The monomer–dimer gas on the Union Jack lattice with two types of bond

The infinite Union Jack lattice has sites A and B in each cell (r₁,r₂). With a bare letter meaning cell 0, the bonds of type 1 are the translates of A–A(1,0), A–A(0,1), A–B(−1,0) and A–B(0,−1); those of type 2 are the translates of A–B and A–B(−1,−1). Dimers cover bonds, no two sharing a site, with activity z on type 1 and 2z on type 2, where z = 1. Bound the pressure p = lim (ln Z)/N per site.

Bounds are rounded outwards (lower ones down, upper ones up), and the gaps between them come from the printed numbers.

By Heilmann–Lieb the matching polynomial's roots are real, with squares x ≤ 4×9 = 36, as a path continues along bonds of total weight at most 9. So p is the mean of g(x) = ½ ln(1 + x), whose derivatives alternate in sign. By Godsil, ⟨xᵏ⟩ counts closed walks of length 2k on the tree of self-avoiding paths, each outward step weighted by its activity over z.

From A, the paths of 1, 2, … steps weigh 10, 62, 398, 2418, 14530, and the closed walks of 2, 4, … steps 10, 10² + 4×9 + 2×5 + 2×2×4 = 162, 10³ + 2×10×62 + 4×9² + 2×5² + 2×2×4² + 398 = 3076, then 63182 and 1359780.
From B, the paths of 1, 2, … steps weigh 6, 50, 314, 1958, 11902, and the closed walks of 2, 4, … steps 6, 6² + 2×9 + 2×2×8 = 86, 6³ + 2×6×50 + 2×9² + 2×2×8² + 314 = 1548, then 30866 and 651836.
With four rings of 3 bonds per cell, of total weight 8, the mean first departs from that on the tree of all non-reversing paths at k = 3: 2336 − 6×8/2 = 2312.

For k = 0, 1, …, the moments mₖ = ⟨xᵏ⟩ begin 1, 8, 124, 2312, 47024, 1005808, 22229464, 502699856. The means of (36 − x)xᵏ begin 28, 164, 2152, 36208, 687056, 13979624.

A Gauss, Radau or Lobatto rule replaces the spectrum by a few weighted nodes with the same moments up to order K, fixing none, one or both ends of x's range as nodes. The others are the roots of a polynomial that is orthogonal under the weight which vanishes at those ends. The rule integrates a Hermite interpolant of g, whose remainder has one sign, so rules with a node at 0 give lower bounds and the others upper bounds.
K = 1: Lobatto gives (7/9) g(0) + (2/9) g(36), so p ≥ 0.401.
   Gauss gives g(8), so p ≤ 1.099.
K = 2: Radau gives (15/31) g(0) + (16/31) g(31/2), so p ≥ 0.723.
   Radau gives (196/211) g(41/7) + (15/211) g(36) ≈ 0.8942 + 0.1284, so p ≤ 1.023.
K = 3: Lobatto gives (695/1614) g(0) + 0.5463 g(538/41) + (65/2814) g(36) ≈ 0 + 0.7232 + 0.0417, so p ≥ 0.764.
   Gauss, from the roots of x² − 22x + 52, gives 0.6806 g(11 − √69) + 0.3194 g(11 + √69) ≈ 0.445 + 0.481, so p ≤ 0.926.
K = 4: Radau, from the roots of 195x² − 5594x + 30352, gives 0.32222 g(0) + 0.46053 g(7.266) + 0.21725 g(21.42) ≈ 0 + 0.486 + 0.338, so p ≥ 0.824.
   Radau, from the roots of 2085x² − 41306x + 81688, gives 0.63315 g(2.228) + 0.35931 g(17.58) + 0.0075415 g(36) ≈ 0.371 + 0.525 + 0.014, so p ≤ 0.910.
K = 5: Lobatto, from the roots of 20422x² − 543087x + 2617582, gives 0.2990 g(0) + 0.4479 g(6.323) + 0.2507 g(20.27) + 0.002370 g(36) ≈ 0 + 0.446 + 0.383 + 0.004, so p ≥ 0.833.
   Gauss, from the roots of 2445x³ − 85785x² + 724754x − 813532, gives 0.50585 g(1.321) + 0.33478 g(11.12) + 0.15937 g(22.64) ≈ 0.213 + 0.418 + 0.252, so p ≤ 0.883.
K = 6: Radau, from the roots of 406766x³ − 16940997x² + 197148014x − 550816632, gives 0.2430 g(0) + 0.3818 g(4.091) + 0.25285 g(14.131) + 0.1223 g(23.43) ≈ 0 + 0.311 + 0.343 + 0.195, so p ≥ 0.849.
   Radau, from the roots of 612482x³ − 20248587x² + 156970406x − 155176272, gives 0.47804 g(1.1545) + 0.336079 g(10.0334) + 0.18514 g(21.872) + 0.00074341 g(36) ≈ 0.1835 + 0.4035 + 0.2897 + 0.0013, so p ≤ 0.878.

Gaps are relative to the last row's midpoint, p ≈ 0.862, and K = 9 is skipped.
K | p ≥ | p ≤ | gap/p
6 | 0.849 | 0.878 | 3.4%
7 | 0.852 | 0.870 | 2.1%
8 | 0.857 | 0.868 | 1.3%
10 | 0.8601 | 0.8640 | 0.45%
These rules and 10 exact moments took 1 s. The Mayer series begins 4 − 31 + 1156/3 − 5878 ≈ −5520, with growing terms. Over a range of z, K = 8 gives:
z | p ≥ | p ≤
1/4 | 0.44387 | 0.44421
1/2 | 0.6347 | 0.6371
1 | 0.857 | 0.868
2 | 1.103 | 1.133
4 | 1.363 | 1.427
10 | 1.720 | 1.848

The covered share of the sites is ρ = ⟨zx/(1 + zx)⟩. Its derivatives in x alternate too, and the rules without the top node are Padé approximants. These are the first few.
ρ ≤ 8z/(1 + 8z) ≤ 0.8889
ρ ≥ 16z/(2 + 31z) ≥ 0.4848
ρ ≤ (8z + 52z²)/(1 + 22z + 52z²) = 0.8000
ρ ≥ (1560z + 20572z²)/(195 + 5594z + 30352z²) ≥ 0.6123
ρ ≤ (19560z + 383100z² + 813532z³)/(2445 + 85785z + 724754z² + 813532z³) ≤ 0.7478
K = 10 gives 0.689 ≤ ρ ≤ 0.706. The Bethe approximation, which ignores rings, gives p ≈ 0.8635, and that is not excluded by the bounds.